Bottom of the lowest band, from local energies, in a square lattice with plane group p4gm

A particle in the infinite continuum has H = −∇² + V, where

V = 0.6 C₁ − 0.8 C₂
C₁ = sin 2x sin y − sin x sin 2y
C₂ = cos 2x cos 2y

Lengths are in units of a/2π and energies of (2πħ/a)²/2m, for a square of side a. Reciprocal vectors G = (h, j) have integer entries, and |G|² = h² + j². Bound the least energy E₀, which is measured from V's mean.

Bounds are rounded outwards (lower ones down, upper ones up). Percentages come from the printed numbers.

Term by term V ≥ −(0.6×2 + 0.8×1) = −2, and subdividing the cell proves V ≥ v = −1.2. To improve on E₀ ≥ −1.2, write H = (∇ + ∇S)†·(∇ + ∇S) + ε, with S real and periodic. Here ε = V + ∇²S − |∇S|² is the local energy of exp(−S). The first term is nonnegative and annihilates exp(−S), so min ε ≤ E₀ ≤ max ε (Barta).

Build S from C₁ and C₂. Each symmetrized wave C below has −∇²C = tC, so its coefficient in ∇Cᵢ·∇Cⱼ is that in CᵢCⱼ times (tᵢ + tⱼ − t)/2.

wave | t | size at most
C₁ | 5 | 2
C₂ | 8 | 1
C₃ = cos x cos y | 2 | 1
C₄ = cos 2x + cos 2y | 4 | 2
C₅ = cos 3x cos y + cos x cos 3y | 10 | 2
C₆ = cos 4x + cos 4y | 16 | 2
C₇ = sin 4x sin y − sin x sin 4y | 17 | 2
C₈ = cos 3x cos 3y | 18 | 1
C₉ = cos 4x cos 2y + cos 2x cos 4y | 20 | 2
C₁₀ = sin 4x sin 3y − sin 3x sin 4y | 25 | 2
C₁₁ = cos 4x cos 4y | 32 | 1

C₁² = 1/2 − (1/2) C₃ − (1/4) C₄ + (1/2) C₅ − (1/4) C₆ − (1/2) C₈ + (1/4) C₉, so |∇C₁|² = 5/2 − 2 C₃ − (3/4) C₄ + (3/4) C₆ + 2 C₈ − (5/4) C₉
C₁C₂ = −(1/4) C₇ + (1/4) C₁₀, so ∇C₁·∇C₂ = (1/2) C₇ − (3/2) C₁₀
C₂² = 1/4 + (1/4) C₆ + (1/4) C₁₁, so |∇C₂|² = 2 − 2 C₁₁

For S = s₁C₁ + s₂C₂, ε has mean −2.5 s₁² − 2 s₂², and its terms include C₁ times 0.6 − 5 s₁ and C₂ times −0.8 − 8 s₂.

The coefficients 0.12 and −0.1 would make ∇²S cancel V. Taking just that, S = 0.12 C₁ − 0.1 C₂ gives
ε = −0.056 + 0.0288 C₃ + 0.0108 C₄ − 0.0108 C₆ + 0.012 C₇ − 0.0288 C₈ + 0.018 C₉ − 0.036 C₁₀ + 0.02 C₁₁.
The waves add up to at most 0.25280 in size, so E₀ ≥ −0.3088.

Tuned for the true minimum, S = 0.11 C₁ − 0.097 C₂ gives
ε = −0.049068 + 0.05 C₁ − 0.024 C₂ + 0.0242 C₃ + 0.009075 C₄ − 0.009075 C₆ + 0.01067 C₇ − 0.0242 C₈ + 0.015125 C₉ − 0.03201 C₁₀ + 0.018818 C₁₁.
Subdivision proves −0.1497 ≤ ε ≤ 0.075 everywhere.

Since min ε is concave in S, it can be maximized numerically, and then proved by subdivision. The listed waves join S in order of their terms' sizes in the last ε above. The shortfall is measured from the upper end of −0.05588552 ≤ E₀ ≤ −0.05588550, which Ritz's method and a Schur complement give in 476 fully symmetric functions (the ground state is positive, so it has that symmetry).

waves in S | rounded coefficients of C₁, C₂ | E₀ ≥ | relative shortfall | time
C₁ and C₂ | 0.11, −0.097 | −0.1401 | 151% | 29 ms
+ C₉, C₁₀ | 0.12, −0.098 | −0.1012 | 81% | 31 ms
+ C₃, C₇, C₈ | 0.12, −0.10 | −0.0834 | 49% | 48 ms
+ C₄, C₅, C₆, C₁₁ | 0.12, −0.099 | −0.0608 | 8.8% | 61 ms
+ 11 more from the previous row's ε | 0.12, −0.100 | −0.05638 | 0.88% | 0.2 s
+ 22 more from the previous row's ε | 0.12, −0.100 | −0.0558953 | 0.018% | 1.2 s

The dual of the first row minimizes the energy over densities subject only to the uncertainty relation ⟨−∇²⟩ ≥ (25/4) ⟨C₁⟩²/⟨5/2 − 2 C₃ − (3/4) C₄ + (3/4) C₆ + 2 C₈ − (5/4) C₉⟩ and those for other mixtures of C₁ and C₂. These means are uncertified:

mean of | relaxed density | ground state
C₁ | −0.32 | −0.12
C₂ | 0.094 | 0.049
−∇² | 0.13 | 0.056

Second-order perturbation theory gives −0.6²×(1/2)/5 − 0.8²×(1/4)/8 ≈ −0.05600, which is provably too low, by about 0.20% of |E₀|.